Intermediate Hamiltonians for a flat-bottomed well

In the continuum in three dimensions, H = −∇² + V(r) (ħ = 1, mass ½), with V(r) = −6e^(−r⁴). Bound the lowest level E with ℓ = 0, by splitting off a solvable Coulomb Hamiltonian H₀ and projecting the rest on N functions. Errors, in brackets, are relative to the binding energy.

Bounds are rounded outwards (lower ones down, upper ones up), and the Sturmians' κ and Z in the safe direction. Errors come from the printed numbers.

Write H = H₀ + W with W > 0. By Cauchy–Schwarz, W ≥ Σ|i⟩(B⁻¹)ᵢⱼ⟨j| for any N functions, where Bᵢⱼ = ⟨i|1/W|j⟩. Bazley takes H₀'s lowest eigenstates, so the levels are bounded below by those of an N×N matrix, but capped at the first level of H₀ that is left out. Ritz's upper bound uses ⟨i|W|j⟩ in place of B⁻¹. Integrals and eigenvalues are enclosed in interval arithmetic, and errors are measured from the middle of a validated node count's interval. The tables give that matrix's lowest eigenvalue, the cap, and the resulting bounds.

For ℓ = 0, −0.9325 < E < −0.9324. The base potential −3.4/r leaves W = 3.4/r − 6e^(−r⁴). H₀'s levels begin −2.89, −0.7225 and −289/900, and its first two reduced radial functions are r e^(−17r/10) and (1 − 17r/20)r e^(−17r/20). In the first, ⟨1/W⟩ ≈ 1.625743, whose inverse 0.615103 replaces ⟨W⟩ ≈ 2.35338. For N = 2, with normalized functions, B ≈ [[1.625743, 0.2403227], [0.2403227, 1.124788]] and B⁻¹ ≈ [[0.635164, −0.135710], [−0.135710, 0.918052]].
N | matrix's lowest | cap | lower | Ritz
1 | −2.275 | −0.7225 | −2.28 (145%) | −0.536 (43%)
2 | −2.262 | −289/900 | −2.27 (143%) | −0.608 (35%)
3 | −2.259 | −0.180625 | −2.26 (142%) | −0.613 (34%)
4 | −2.257 | −0.1156 | −2.26 (142%) | −0.615 (34%)
6 | −2.256 | −289/4900 | −2.26 (142%) | −0.617 (34%)

The deeper base −14/r, tuned for N = 6, has the levels −49, −49/4 and −49/9. In its lowest state, ⟨1/W⟩ ≈ 0.01741032, whose inverse 57.4372 replaces ⟨W⟩ ≈ 92.0531. For N = 2, with normalized functions, B ≈ [[0.0174103, −0.00746436], [−0.00746436, 0.0721601]] and B⁻¹ ≈ [[60.1027, 6.21713], [6.21713, 14.5012]].
N | matrix's lowest | cap | lower | Ritz
1 | 8.437 | −49/4 | −12.3 (1220%) | 43.1 (4720%)
2 | −0.9546 | −49/9 | −5.45 (484%) | −0.632 (32%)
3 | −1.0515 | −49/16 | −3.07 (229%) | −0.861 (7.7%)
4 | −1.0522 | −1.96 | −1.96 (110%) | −0.864 (7.3%)
6 | −1.0522 | −1 | −1.053 (13%) | −0.864 (7.3%)
The cap sets the lower bound on E at N = 1, 2, 3 and 4.

Bound Coulomb states are not complete, but the Sturmians Sₙ, which are r e^(−κr) times Laguerre polynomials orthonormal in the weight 1/r, are. With a base −Z/r, they make H₀ + κ² diagonal, with entries 2κ(n + 1) − Z for n = 0, 1, …. Projecting W on Sₙ/r then proves E ≥ −κ² if that diagonal plus B⁻¹ is positive, and no omitted entry is negative. Any Z ≥ 3.4 keeps W positive, and Z is taken about as large as the omitted entries allow. The Ritz column uses its own κ, at which −κ² is its result. For N = 1, κ = 1.161 and Z = 4.5 give the entries −2.178 and 0.144, and B⁻¹ ≈ 2.17883 lifts the first to 0.00083. For N = 2, κ = 1.051 and Z = 6.3 give the entries −4.198, −2.096 and 0.006. Then B ≈ [[0.2346033, 0.03222109], [0.03222109, 0.1819406]], and the sum [[0.170776, −0.773696], [−0.773696, 3.53732]] has determinant 0.0055.
N | κ | Z | lower | Sturmian Ritz | time
1 | 1.161 | 4.5 | −1.348 (45%) | none found | 50 ms
2 | 1.051 | 6.3 | −1.105 (19%) | −0.784 (16%) | 0.2 s
3 | 1.009 | 8 | −1.019 (9.3%) | −0.802 (14%) | 0.4 s
4 | 0.987 | 9.8 | −0.975 (4.6%) | −0.813 (13%) | 0.5 s
6 | 0.9729 | 13 | −0.947 (1.6%) | −0.891 (4.4%) | 0.8 s
From below, three Sturmians beat the best result with six bound states.